Local energies of the spin-1 XXZ comb with a field along z

Each cell n ∈ ℤ has spins aₙ and bₙ of length 1 (ħ = 1), and

H = Σₙ [aˣₙaˣₙ₊₁ + aʸₙaʸₙ₊₁ + 0.5 aᶻₙaᶻₙ₊₁ − (aˣₙbˣₙ + aʸₙbʸₙ) − 0.5 aᶻₙbᶻₙ − 2 (aᶻₙ + bᶻₙ)].

Bound the ground-state energy per cell, e, by Barta's inequality with Jastrow functions.

Bounds are rounded outwards (lower ones down, upper ones and ⟨H⟩ up). Gaps come from the printed bounds.

Turning a₁, b₁, a₃, b₃, … by π about z leaves no positive off-diagonal element. The ground state is then nonnegative, so for any ψ > 0, e is an average of the local energy Hψ/ψ per cell over configurations, and at least its minimum. For spins of length s and z component m, put ψ = φ Π √binomial(2s, s + m). A step from m to m ± 1 then contributes s ∓ m in place of a square root. A pattern lists the sites in the order a₁, b₁, a₂, … and repeats. In patterns, +, 0 and − are m = 1, 0 and −1.

For φ = 1 the local energy is −4 on ++, −2.5 on +0, −1 on +−, −2 on 00, −4.75 on ++0+, −5.5 on ++−+ and −4.25 on ++−0, and a search of all patterns finds nothing lower than −5.5.

For φ = Πₙ u^(bᶻₙ) v^((aᶻₙ)²) w^((bᶻₙ)²), lowering aᶻₙ and raising aᶻₙ₊₁ multiplies φ by v^(−2aᶻₙ + 2aᶻₙ₊₁ + 2); lowering aᶻₙ and raising bᶻₙ, by u v^(−2aᶻₙ + 1) w^(2bᶻₙ + 1) (with the values before the move).

pattern | local energy | at u = 5/3, v = 5/4, w = 5/3
++ | −4 | −4.0000
+0 | −1.5 − uv⁻¹w | −3.7222
+− | 1 − 2uv⁻¹w⁻¹ | −0.6000
0+ | −2 − u⁻¹vw⁻¹ − v² | −4.0125
++0+ | −4.25 − 0.5u⁻¹vw⁻¹ | −4.4750
++00 | −3.25 − 0.25(u⁻¹vw + uvw) | −4.4306
++−+ | −2.5 − u⁻¹v⁻¹w⁻¹ − 2v⁻² | −4.0680
+00+ | −3 − 0.5(u⁻¹vw⁻¹ + uv⁻¹w) | −4.3361
+0−+ | −1.25 − u⁻¹v⁻¹w⁻¹ − 2v⁻² − 0.5uv⁻¹w | −3.9291

Each piece of the local energy depends on at most three consecutive spins, so a configuration is a path through overlapping words, and the lowest is a cycle. The table shows a few, including the lowest from a search of them all, the pattern ++0+, so e ≥ −4.475.

A matrix-product state of bond dimension 32 gives e ≤ −4.195. Each row below optimizes one factor for every product of z components of its type, but for the conserved total, whose factor affects only ⟨H⟩ and is tuned for that. Distances count places in the order above. The factors printed above were simplified, so a row of the same type can do better. A gap is the distance to −4.195 as a fraction of |e| ≈ 4.195.

products | factors | e ≥ | gap | some lowest patterns | ⟨H⟩ in ψ | time without ⟨H⟩
one site | 3 | −4.45001 | 6.1% | ++0+, ++−+, +00+ | −4.111 | 0.03 s
pairs, distance ≤ 1 | 5 | −4.429 | 5.6% | +−, ++0+, ++−+ | −4.120 | 0.02 s
pairs, distance ≤ 2 | 7 | −4.283 | 2.1% | ++++0+, ++++00, ++++−+ | −4.154 | 0.08 s
pairs, distance ≤ 3 | 9 | −4.277 | 2.0% | +0, +++0, +++− | −4.158 | 0.5 s
degree ≤ 4, distance ≤ 1 | 11 | −4.428 | 5.6% | +0, ++0+, ++−+ | −4.121 | 0.1 s
degree ≤ 4, distance ≤ 2 | 27 | −4.283 | 2.1% | ++++0+, ++++00, ++++−+ | −4.156 | 1 s

So local energies and that state give −4.277 ≤ e ≤ −4.195. The lower bound comes from the optimized factors of the row “pairs, distance ≤ 3”, by a separate certificate that is not printed. For comparison, locally translation-invariant density matrices on six spins give e ≥ −4.268 (1 s). Altogether, with those density matrices, −4.268 ≤ e ≤ −4.195.